He⁺ in a spherical cavity with a harmonic potential: hypervirial bounds

In atomic units, H = −½∇² − 2/r + 2r² acts in the 3D continuum region r < 1.5, with ψ = 0 at r = 1.5. Use moments of the density to locate E, the lowest level with ℓ = 0, and its force on the wall at r = R = 1.5, meaning −∂E/∂R at fixed potential. Levels are counted within that sector.

Bounds, including intermediate ones, are rounded outwards (lower ones down, upper ones up). Gaps come from the printed numbers.

With r = 1.5x and e = 4.5E, u = r × (radial function) obeys −u″ + Qu = eu, where Q = −6/x + (81/4)x². Let ∫u² dx = 1 and w = u′(1)². For g(0) = 0, the commutator with g∂ + ∂g gives ⟨Dg⟩ = g(1)w, where Dg = ½g‴ + 2(e − Q)g′ − Q′g. So
  g = x: w = 2e + 6⟨1/x⟩ − 81⟨x²⟩
  g = x²: w = 4e⟨x⟩ + 18 − (243/2)⟨x³⟩
  g = x³: w = 6e⟨x²⟩ + 3 + 30⟨x⟩ − 162⟨x⁴⟩
  g = x⁴: w = 8e⟨x³⟩ + 12⟨x⟩ + 42⟨x²⟩ − (405/2)⟨x⁵⟩
  g = x⁵: w = 10e⟨x⁴⟩ + 30⟨x²⟩ + 54⟨x³⟩ − 243⟨x⁶⟩
  g = x⁶: w = 12e⟨x⁵⟩ + 60⟨x³⟩ + 66⟨x⁴⟩ − (567/2)⟨x⁷⟩
  g = x⁷: w = 14e⟨x⁶⟩ + 105⟨x⁴⟩ + 78⟨x⁵⟩ − 324⟨x⁸⟩
If Dg > 0 inside and g(1) ≤ 0, the two sides have opposite signs, so no level has that e. Dg is linear in e, so checking two energies excludes all between. The windows below are placed knowing the levels, from local-energy bounds.

The term 2r² is at least 0. Removing the wall at r = 1.5 lowers every level, to the Coulomb level n = 1, so E ≥ −2²/(2·1²) = −2.000. The search therefore starts at e = −9.

g = x − 25x² + 108x³ − 218x⁴ + 239x⁵ − 139x⁶ + 34x⁷ has g(1) = 0 and
  x·Dg = e(2x − 100x² + 648x³ − 1744x⁴ + 2390x⁵ − 1668x⁶ + 476x⁷) + 6 − 126x + 624x² − 2067x³ + (15207/2)x⁴ − 23100x⁵ + 46797x⁶ − 58077x⁷ + (78813/2)x⁸ − 11016x⁹.
At e = −9 that is 6 − 144x + 1524x² − 7899x³ + (46599/2)x⁴ − 44610x⁵ + 61809x⁶ − 62361x⁷ + (78813/2)x⁸ − 11016x⁹, which stays above 0.29 on 0 < x < 1, coming closest near x = 0.41.
At e = −7 that is 6 − 140x + 1324x² − 6603x³ + (39623/2)x⁴ − 39830x⁵ + 58473x⁶ − 61409x⁷ + (78813/2)x⁸ − 11016x⁹, which stays above 0.079 on 0 < x < 1, coming closest near x = 0.15.
This excludes −9 ≤ e ≤ −7.

g = 2x − 59x² + 266x³ − 552x⁴ + 620x⁵ − 369x⁶ + 92x⁷ has g(1) = 0 and
  x·Dg = e(4x − 236x² + 1596x³ − 4416x⁴ + 6200x⁵ − 4428x⁶ + 1288x⁷) + 12 − 264x + 1356x² − 4746x³ + (37017/2)x⁴ − 57786x⁵ + 118956x⁶ − 150660x⁷ + (209223/2)x⁸ − 29808x⁹.
At e = −7 that is 12 − 292x + 3008x² − 15918x³ + (98841/2)x⁴ − 101186x⁵ + 149952x⁶ − 159676x⁷ + (209223/2)x⁸ − 29808x⁹, which stays above 0.036 on 0 < x < 1, coming closest near x = 0.38.
At e = −6.5 that is 12 − 290x + 2890x² − 15120x³ + (94425/2)x⁴ − 98086x⁵ + 147738x⁶ − 159032x⁷ + (209223/2)x⁸ − 29808x⁹, which stays above 0.035 on 0 < x < 1, coming closest near x = 0.34.
This excludes −7 ≤ e ≤ −6.5.

g = −18x² + 119x³ − 298x⁴ + 364x⁵ − 221x⁶ + 54x⁷ has g(1) = 0 and
  x·Dg = e(−72x² + 714x³ − 2384x⁴ + 3640x⁵ − 2652x⁶ + 756x⁷) + 33x − 6x² − 1596x³ + 8583x⁴ − 28194x⁵ + 64557x⁶ − 88452x⁷ + (125307/2)x⁸ − 17496x⁹.
At e = 4 that is 33x − 294x² + 1260x³ − 953x⁴ − 13634x⁵ + 53949x⁶ − 85428x⁷ + (125307/2)x⁸ − 17496x⁹, which stays above 0.57x on 0 < x < 1, coming closest near x = 0.42.
At e = 10 that is 33x − 726x² + 5544x³ − 15257x⁴ + 8206x⁵ + 38037x⁶ − 80892x⁷ + (125307/2)x⁸ − 17496x⁹, which stays above 1.5x on 0 < x < 1, coming closest near x = 0.11.
This excludes 4 ≤ e ≤ 10.

Local-energy bounds show that the lowest level is the only one between e = −6.5 and 4, with the next Δ ≈ 31.2 higher. For each degree of g, linear programs extend chains of excluded windows inwards from those two values until the steps become small, each aimed part of the way to the known level and checked exactly. On what is left, any g with g(1) = 1 puts w between the extremes of Dg.
degree | new windows | e ≥ | e ≤ | gap/Δ | w ≥ | w ≤ | seconds
4 | 0 | −7 | 4 | 0.35 | 0 | 12 | 0.06
6 | 0 | −7 | 4 | 0.35 | 0.0 | 8.5 | 0.08
8 | 13 | −5.5 | −2.7 | 0.090 | 1.8 | 3.7 | 0.3
10 | 16 | −4.9 | −3.4 | 0.048 | 2.59 | 3.25 | 0.4
12 | 18 | −4.68 | −3.83 | 0.027 | 2.70 | 3.08 | 0.6
14 | 9 | −4.67 | −3.98 | 0.022 | 2.71 | 3.01 | 0.5
16 | 4 | −4.54 | −3.99 | 0.018 | 2.77 | 3.00 | 0.4
The best of these give −1.01 ≤ E ≤ −0.88, and the force w/(2R³) = w/6.75 lies between 0.410 and 0.445.

The eigenfunction has e ≈ −4.298, ⟨1/x⟩ ≈ 3.9445, ⟨x⟩ ≈ 0.34985 and ⟨x²⟩ ≈ 0.15061 (uncertified), so the first relation reads w ≈ −8.596 + 23.667 − 12.199 ≈ 2.87.